The zero-point energy of springs on a star with three arms

Each site has a position x and a momentum p = −i∂/∂x. Enclose the lowest eigenvalue E₀ of
  (a) 2H = Σ pᵢ² + 4x₁² + x₂² + x₃² + x₄² + 3(x₁ − x₂)² + 3(x₁ − x₃)² + 3(x₁ − x₄)²
  (b) 2H = Σ pᵢ² + 4x₁² + 4x₂² + 2x₃² + 4x₄² + (x₁ − x₂)² + (x₁ − x₃)² + (x₁ − x₄)²
  (c) 2H = Σ pᵢ² + 2x₁² + 2x₂² + 2x₃² + 2x₄² + 3(x₁ − x₂)² + 3(x₁ − x₃)² + 3(x₁ − x₄)²

Bounds are rounded outwards (lower ones down, upper ones up), and the rounded matrix W has its diagonal lowered where the proof needs it. Percentages come from the rounded numbers as printed.

(a) The potential is xᵀKx/2, with K = [[13, −3, −3, −3], [−3, 4, 0, 0], [−3, 0, 4, 0], [−3, 0, 0, 4]]. Dropping the springs gives E₀ ≥ 5/2 = 2.5, and a product of Gaussians gives E₀ ≤ ½Σ√Kᵢᵢ = 3 + √13/2 ≤ 4.8028. The exact answer is ½ tr √K, so let W be a rounded, symmetric √K. With A = ∇ + Wx and R = K − W², 2H = A†·A + ΣWᵢᵢ + xᵀRx. If R is diagonally dominant then R ⪰ 0, and ½ tr W is a lower bound. The energy of the state exp(−xᵀWx/2) exceeds that by ¼ tr(RW⁻¹), which is at most (tr R)/(4w) if W ⪰ w > 0.

Keeping only the diagonal and the bonds, take W = [[3.4, −0.6, −0.6, −0.6], [−0.6, 1.6, 0, 0], [−0.6, 0, 1.6, 0], [−0.6, 0, 0, 1.6]].
Then R = [[0.36, 0, 0, 0], [0, 1.08, −0.36, −0.36], [0, −0.36, 1.08, −0.36], [0, −0.36, −0.36, 1.08]], whose diagonal dominates by 0.36, 0.36, 0.36, 0.36. So E₀ ≥ 4.1. Gershgorin's discs give w = 1, and E₀ ≤ 4.1 + 3.6/(4·1) = 5, which does not improve on the earlier upper bound.

Take W = [[3.4, −0.6, −0.6, −0.6], [−0.6, 1.85, −0.1, −0.1], [−0.6, −0.1, 1.85, −0.1], [−0.6, −0.1, −0.1, 1.85]].
Then R = [[0.36, 0.03, 0.03, 0.03], [0.03, 0.1975, 0, 0], [0.03, 0, 0.1975, 0], [0.03, 0, 0, 0.1975]], whose diagonal dominates by 0.27, 0.1675, 0.1675, 0.1675. So E₀ ≥ 4.475. Gershgorin's discs give w = 1.05, and E₀ ≤ 4.475 + 0.9525/(4·1.05) = 2633/560 ≤ 4.7018.

Hence 4.475 ≤ E₀ ≤ 4.7018, a gap of 10% of the upper bound on what the springs add (4.7018 − 2.5 = 2.2018). Numerically (uncertified) E₀ ≈ 4.5981, so the lower bound has 54% of the slack.

(b) Now K = [[7, −1, −1, −1], [−1, 5, 0, 0], [−1, 0, 3, 0], [−1, 0, 0, 5]]. Without springs, E₀ ≥ 3 + √2/2 ≥ 3.7071, and a product of Gaussians gives E₀ ≤ ½Σ√Kᵢᵢ = √3/2 + √5 + √7/2 ≤ 4.4250.

Take W = [[2.5, −0.2, −0.2, −0.2], [−0.2, 2.1, 0, 0], [−0.2, 0, 1.6, 0], [−0.2, 0, 0, 2.1]].
Then R = [[0.63, −0.08, −0.18, −0.08], [−0.08, 0.55, −0.04, −0.04], [−0.18, −0.04, 0.4, −0.04], [−0.08, −0.04, −0.04, 0.55]], whose diagonal dominates by 0.29, 0.39, 0.14, 0.39. So E₀ ≥ 4.15. Gershgorin's discs give w = 1.4, and E₀ ≤ 4.15 + 2.13/(4·1.4) = 2537/560 ≤ 4.5304, which does not improve on the earlier upper bound.

Take W = [[2.58, −0.2, −0.24, −0.2], [−0.2, 2.2, −0.02, 0], [−0.24, −0.02, 1.68, −0.02], [−0.2, 0, −0.02, 2.2]].
Then R = [[0.206, −0.0488, 0.0144, −0.0488], [−0.0488, 0.1196, 0.0296, −0.0404], [0.0144, 0.0296, 0.1192, 0.0296], [−0.0488, −0.0404, 0.0296, 0.1196]], whose diagonal dominates by 0.094, 0.0008, 0.0456, 0.0008. So E₀ ≥ 4.33. Gershgorin's discs give w = 1.4, and E₀ ≤ 4.33 + 0.5644/(4·1.4) ≤ 4.4308, which does not improve on the earlier upper bound.

Hence 4.33 ≤ E₀ ≤ 4.4250, a gap of 13% of the upper bound on what the springs add (4.425 − 3.7071 = 0.7179). Numerically E₀ ≈ 4.3942, so the lower bound has 68% of the slack.

(c) Now K = [[11, −3, −3, −3], [−3, 5, 0, 0], [−3, 0, 5, 0], [−3, 0, 0, 5]]. Without springs, E₀ ≥ 2√2 ≥ 2.8284, and a product of Gaussians gives E₀ ≤ ½Σ√Kᵢᵢ = 3√5/2 + √11/2 ≤ 5.0125.

Keeping only the diagonal and the bonds, take W = [[3, −0.6, −0.6, −0.6], [−0.6, 1.9, 0, 0], [−0.6, 0, 1.9, 0], [−0.6, 0, 0, 1.9]].
Then R = [[0.92, −0.06, −0.06, −0.06], [−0.06, 1.03, −0.36, −0.36], [−0.06, −0.36, 1.03, −0.36], [−0.06, −0.36, −0.36, 1.03]], whose diagonal dominates by 0.74, 0.25, 0.25, 0.25. So E₀ ≥ 4.35. Gershgorin's discs give w = 1.2, and E₀ ≤ 4.35 + 4.01/(4·1.2) = 2489/480 ≤ 5.1855, which does not improve on the earlier upper bound.

Take W = [[3.1, −0.6, −0.6, −0.6], [−0.6, 2.1, −0.1, −0.1], [−0.6, −0.1, 2.1, −0.1], [−0.6, −0.1, −0.1, 2.1]].
Then R = [[0.31, 0, 0, 0], [0, 0.21, 0.05, 0.05], [0, 0.05, 0.21, 0.05], [0, 0.05, 0.05, 0.21]], whose diagonal dominates by 0.31, 0.11, 0.11, 0.11. So E₀ ≥ 4.7. Gershgorin's discs give w = 1.3, and E₀ ≤ 4.7 + 0.94/(4·1.3) = 1269/260 ≤ 4.8808.

Hence 4.7 ≤ E₀ ≤ 4.8808, a gap of 8.8% of the upper bound on what the springs add (4.8808 − 2.8284 = 2.0524). Numerically E₀ ≈ 4.8140, so the lower bound has 63% of the slack.